Which of P, Q, G, T1 and T2 are needed: H₇²⁺ on a square lattice with spacing 1.40 Å

H₇²⁺, on the sites (0,1), (1,0), (1,1), (1,2), (1,3), (2,0), (2,1) of a square lattice with spacing 1.40 Å. We keep all 5 electrons, in 7 atom-centred combinations of ROHF/6-31G orbitals of the doublet. They are 1 = s(H1), 2 = s(H2), 3 = s(H3), 4 = s(H4), 5 = s(H5), 6 = s(H6), 7 = s(H7).

H = Σ h_pq E_pq + ½ Σ (pq|rs)(E_pq E_rs − δ_qr E_ps), where E_pq = a_p†a_q + b_p†b_q, and a and b annihilate up and down electrons. Our bounds are for this finite model, defined by these rounded integrals, with h_pq = h_qp, (pq|rs) = (qp|rs) = (rs|pq) and all others zero. Repulsion integrals under 2 were replaced by their mean field. All energies are in millihartree.
h11 = −1852, h22 = −1978, h33 = −2307, h44 = −2040, h55 = −1576, h66 = −1853, h77 = −2020, h12 = −28, h13 = −126, h14 = −26, h15 = 2, h16 = 6, h17 = 28, h23 = −139, h24 = 31, h25 = −6, h26 = −131, h27 = −4, h34 = −128, h35 = 26, h36 = −13, h37 = −142, h45 = −130, h46 = 9, h47 = −25, h56 = −3, h57 = 3, h67 = −130
(11|11) = 713, (11|22) = 260, (11|33) = 354, (11|44) = 260, (11|55) = 167, (11|66) = 165, (11|77) = 184, (22|22) = 759, (22|33) = 354, (22|44) = 186, (22|55) = 124, (22|66) = 345, (22|77) = 249, (33|33) = 788, (33|44) = 357, (33|55) = 187, (33|66) = 255, (33|77) = 351, (44|44) = 744, (44|55) = 353, (44|66) = 166, (44|77) = 262, (55|55) = 716, (55|66) = 118, (55|77) = 168, (66|66) = 739, (66|77) = 346, (77|77) = 752
(13|13) = 7, (23|23) = 6, (26|26) = 6, (34|34) = 6, (37|37) = 6, (45|45) = 8, (67|67) = 6
(11|13) = −3, (11|15) = 4, (11|16) = 8, (11|17) = 8, (11|23) = 4, (11|24) = −2, (11|26) = −3, (11|34) = 3, (11|37) = −6, (11|45) = −2, (11|47) = −2, (22|12) = −3, (22|13) = 3, (22|14) = −2, (22|23) = −2, (22|24) = 6, (22|26) = −8, (22|34) = −8, (22|36) = 5, (22|37) = 4, (22|45) = −2, (22|47) = −2, (33|12) = 5, (33|13) = −15, (33|14) = 4, (33|15) = −2, (33|23) = −7, (33|24) = −3, (33|25) = −2, (33|27) = 5, (33|34) = −7, (33|35) = 7, (33|36) = 4, (33|37) = −3, (33|45) = −9, (33|47) = 2, (33|57) = −2, (44|13) = 3, (44|14) = −4, (44|17) = −2, (44|23) = −7, (44|24) = 7, (44|35) = −2, (44|37) = 4, (44|45) = −14, (44|46) = 6, (44|47) = −2, (44|67) = −3, (55|14) = −2, (55|15) = 2, (55|24) = 2, (55|34) = −6, (55|35) = 8, (55|45) = −8, (55|57) = −2, (66|12) = −4, (66|13) = −2, (66|16) = 6, (66|23) = 3, (66|26) = −6, (66|27) = 4, (66|34) = −2, (66|36) = 6, (66|37) = 3, (66|46) = 3, (66|47) = −4, (66|56) = −2, (66|67) = −9, (77|13) = −8, (77|14) = −2, (77|17) = 8, (77|23) = 3, (77|34) = 3, (77|36) = 5, (77|45) = −2, (77|46) = −2, (77|47) = −3, (77|57) = −2, (77|67) = −10

We want the energy E of the lowest doublet to within 4. In which order should the standard conditions be added, and which make others redundant? The variational 2-RDM (two-electron reduced density matrix) lower bound, or bootstrap, is a semidefinite program. Its unknowns are the one- and two-body moments (expectation values), and it minimizes ⟨H⟩ under conditions that the true state meets. The moments that it finds, the minimizer, need not be those of any state. They can be taken real, and averaged over spin rotations. For an open shell, averaging over rotations makes the program smaller but the bound weaker. They obey the sum rules ⟨N⟩ = 5, ⟨E_pq N⟩ = 5⟨E_pq⟩ and ⟨S²⟩ = ¾. The usual conditions are ⟨O†O⟩ ≥ 0 for every O that removes two electrons (the P condition), adds two (Q) or moves one (G), and each splits into a singlet and a triplet block by the spin of O. We start with G alone. We leave aside doublet T2, which is by far the largest block. At each step we try several further conditions, and keep the cheapest that meets the target, or else the cheapest that gains at least three quarters as much as the best.

For orbital 1, say, α1 = a1†a1, β1 = b1†b1, α1′ = 1 − α1, n1 = E11, m1 = 2 − n1, q1 = n1 − 1, S1 is its spin, and s1 projects on single occupation. A configuration lists the number of electrons in each orbital. The upper bound comes from a trial state, here the lowest doublet eigenvector, at −8119.879. Its main configurations, with their weights rounded down, are 1011011 6.2%, 1111001 5.0%, 1010111 4.9%, 1111010 4.3%, 1110101 4.2%, 0111101 3.6%. Numbers are computed in floating point unless they are called proved. Proved bounds are rounded outwards. Unproved energies and gains can be off by 1 in their last digit, as we round them so that they add up. Working uses the printed numbers, an expectation value given without working uses the unrounded moments, and a 0 may be a small number rounded.

Step 1. G alone gives −8239.563, which leaves a gap of 119.684. We show a few of the moments, rounded, in units of 10⁻³. We mostly pick ones that differ a lot from the trial state's, or that a test below depends on.
moment | meaning | trial state | minimizer
q5 | excess electrons in s(H5) | −467 | −456
s2 | s(H2) singly occupied | 537 | 715
s5 | s(H5) singly occupied | 515 | 657
S2·S7 | spin correlation of s(H2) and s(H7) | −126 | −31
S4·S5 | spin correlation of s(H4) and s(H5) | −138 | −239
E73 | an electron from s(H3) to s(H7) | 299 | 324
E74 | an electron from s(H4) to s(H7) | 84 | 121
Against the trial state, the minimizer changes the terms of H that move no electrons by −206.58. Among the others, it saves most on moving an electron from s(H3) to s(H7) (−6.07), then an electron from s(H4) to s(H7) (−1.99).

To find the numbered tests, we scan thousands of simple inequalities at the minimizer, and pick a few that it breaks, favouring short ones with a large estimated gain.

(1) This tests a diagonal element of P on s(H5), with u = a5b5.
⟨u†u⟩ = ⟨α5β5⟩ = ⟨½ + ½ q5 − ½ s5⟩ = 500 + ½(−456) − ½(657) = −56.5, which is impossible. The trial state gives 8.7.

Erdahl's T1 condition is ⟨O†O + OO†⟩ ≥ 0 for any sum O of products of three annihilators. The three-body terms cancel. T2 is like T1, but for products of a creator followed by two annihilators. Doublet or quartet limits O to that spin.
A condition's cost is its number of Lagrange multipliers: one for an equation or inequality, and r(r + 1)/2 for each spin block with r rows, which makes 3724 for P, Q and G. Its least eigenvalue is that of its matrix at the current minimizer, in the moments' units, with a row for each distinct product of operators. Its gain is the rise in the bound when we add it and solve again.
condition | cost | least eigenvalue | gain
singlet P | 406 | −324 | 77.161
triplet P | 231 | −34 | 11.163
singlet Q | 406 | −208 | 3.812
triplet Q | 231 | 17 | 0.000
doublet T1 | 6328 | −275 | 40.361
quartet T1 | 630 | −36 | 2.880
quartet T2 | 10878 | −85 | 23.645
We keep singlet P, and the gap falls to 42.523.

Step 2.
moment | meaning | trial state | minimizer
s4 | s(H4) singly occupied | 592 | 665
q4q5 | excess electrons in s(H4) times excess electrons in s(H5) | −125 | −150
S1·S6 | spin correlation of s(H1) and s(H6) | −47 | −17
S2·S3 | spin correlation of s(H2) and s(H3) | −83 | −128
E32 | an electron from s(H2) to s(H3) | 388 | 426

(2) This tests the amplitude for moving an electron from s(H2) to s(H3) with the P operators u = a4a5, v = a3a4 and w = a2a4.
⟨u†u⟩ = ⟨α4α5⟩ = ⟨¼ + ¼ q4 + ¼ q5 + ¼ q4q5 + ⅓ S4·S5⟩ = 250 + ¼(−119) + ¼(−491) + ¼(−150) + ⅓(−145) ≈ 11.7
⟨v†v⟩ = ⟨α3α4⟩ = ⟨¼ + ¼ q3 + ¼ q4 + ¼ q3q4 + ⅓ S3·S4⟩ = 250 + ¼(−102) + ¼(−119) + ¼(−88) + ⅓(−137) ≈ 127
⟨w†w⟩ = ⟨α2α4⟩ = ⟨¼ + ¼ q2 + ¼ q4 + ¼ q2q4 + ⅓ S2·S4⟩ = 250 + ¼(−346) + ¼(−119) + ¼(45) + ⅓(0) = 145
⟨u†v⟩ = ⟨−a5†a3α4⟩ = ⟨−⅙ E53 − ⅙ E53q4 + ⅙ E43E54⟩ = −⅙(78) − ⅙(−91) + ⅙(226) ≈ 40
⟨u†w⟩ = ⟨−a5†a2α4⟩ = ⟨−⅙ E52 − ⅙ E52q4 + ⅙ E42E54⟩ = −⅙(−221) − ⅙(58) + ⅙(−2) ≈ 26.8
⟨v†w⟩ = ⟨a3†a2α4⟩ = ⟨⅙ E32 + ⅙ E32q4 − ⅙ E42E34⟩ = ⅙(426) + ⅙(5) − ⅙(−325) = 126
For O = 3u − 2v + w, ⟨O†O⟩ = 9(11.7) + 4(127) + 145 − 12(40) + 6(26.8) − 4(126) ≈ −65, which is impossible. The trial state gives 35.

(3) This tests the amplitude for moving an electron from s(H4) to s(H5) with the T1 operators u = a4b4a5, v = a4a5b5 and w = a3a4b4, writing (u,v) for ⟨u†v + vu†⟩.
(u,u) = ⟨α4β4α5 + α4′β4′α5′⟩ = ⟨½ − ½ s4 + ½ q4q5⟩ = 500 − ½(665) + ½(−150) = 92.5
(v,v) = ⟨α4α5β5 + α4′α5′β5′⟩ = ⟨½ − ½ s5 + ½ q4q5⟩ = 500 − ½(491) + ½(−150) = 179.5
(w,w) = ⟨α3α4β4 + α3′α4′β4′⟩ = ⟨½ − ½ s4 + ½ q3q4⟩ = 500 − ½(665) + ½(−88) = 123.5
(u,v) = ⟨b5†b4 − b5†b4α4 − b5†b4α5⟩ = ⟨−½ E54n5 + ½ E54m4⟩ = −½(59) + ½(380) = 160.5
(u,w) = ⟨−a5†a3 + a5†a3α4 + a5†a3β4⟩ = ⟨½ E53q4⟩ = ½(−91) = −45.5
(v,w) = ⟨−a5†b5†b4a3⟩ = ⟨−½ E53E54⟩ = −½(18) = −9
For O = 3u − 2v + w, (O,O) = 9(92.5) + 4(179.5) + 123.5 − 12(160.5) + 6(−45.5) − 4(−9) = −489, which is impossible. The trial state gives 242.

condition | cost | least eigenvalue | gain
triplet P | 231 | −14 | 3.287
singlet Q | 406 | −96 | 5.064
triplet Q | 231 | 4.9 | 0.000
doublet T1 | 6328 | −116 | 21.290
quartet T1 | 630 | −14 | 1.511
quartet T2 | 10878 | −26 | 12.290
The last addition has raised the gain of singlet Q from 3.812 to 5.064. We keep doublet T1, and the gap falls to 21.233.

Step 3.
moment | meaning | trial state | minimizer
q3 | excess electrons in s(H3) | −62 | −82
S1·S6 | spin correlation of s(H1) and s(H6) | −47 | −27
S2·S7 | spin correlation of s(H2) and s(H7) | −126 | −95
S4·S5 | spin correlation of s(H4) and s(H5) | −138 | −158
E73 | an electron from s(H3) to s(H7) | 299 | 317

(4) This tests the amplitude for moving an electron from s(H3) to s(H5) with the P operators u = a4a5, v = a3a4 and w = a2a3.
⟨u†u⟩ = ⟨α4α5⟩ = ⟨¼ + ¼ q4 + ¼ q5 + ¼ q4q5 + ⅓ S4·S5⟩ = 13
⟨v†v⟩ = ⟨α3α4⟩ = ⟨¼ + ¼ q3 + ¼ q4 + ¼ q3q4 + ⅓ S3·S4⟩ = 122
⟨w†w⟩ = ⟨α2α3⟩ = ⟨¼ + ¼ q2 + ¼ q3 + ¼ q2q3 + ⅓ S2·S3⟩ = 93
⟨u†v⟩ = ⟨−a5†a3α4⟩ = ⟨−⅙ E53 − ⅙ E53q4 + ⅙ E43E54⟩ = 41
⟨u†w⟩ = ⟨a4†a5†a3a2⟩ = ⟨⅙ E42E53 − ⅙ E52E43⟩ = 12
⟨v†w⟩ = ⟨−a4†a2α3⟩ = ⟨−⅙ E42 − ⅙ E42q3 + ⅙ E32E43⟩ = 76
For O = 4u − 2v + w, ⟨O†O⟩ = 16(13) + 4(122) + 93 − 16(41) + 8(12) − 4(76) = −75, which is impossible. The trial state gives 73.

condition | cost | least eigenvalue | gain
triplet P | 231 | −7.8 | 2.826
singlet Q | 406 | 8.1 | 0.000
triplet Q | 231 | 10 | 0.000
quartet T1 | 630 | −7.8 | 0.741
quartet T2 | 10878 | −17 | 7.185
The last addition has cut the gain of singlet Q from 5.064 to 0.000. We keep quartet T2, and the gap falls to 14.048.

In one more step we solve with 4 conditions, but the one that we would keep narrows the gap by only 1%. We stop without it.

The bound falls short of the target.

T2′ extends T2 by letting each of its two squares add its own single annihilators, on any of the same orbitals, to O.
We are left with singlet G, triplet G, singlet P, doublet T1 and quartet T2, which cost 20062 and leave 14.048. For comparison, P, Q and G leave 32.018, and all nine blocks leave 13.893. Adding all of T2′ to those, at a cost of 74781, would leave 2.942.

For the member of the multiplet with Sz = S, which S₊ annihilates, instead of the average over rotations, P, Q and G alone would cost 10675 and leave an energy gap of 20.919.

For the conditions that we kept, the Lagrange multipliers write H as a constant plus terms with nonnegative expectation values (a sum-of-squares certificate, too long to print). Rounding them and the trial state, checking in exact arithmetic and rounding the result outwards proves −8133.928 ≤ E ≤ −8119.878.
Evaluating the certificate in the trial state shows where the remaining gap is, rounded so as to add up: 3.455 in singlet G, 0.437 in triplet G, 1.367 in singlet P, 4.525 in doublet T1 and 4.264 in quartet T2.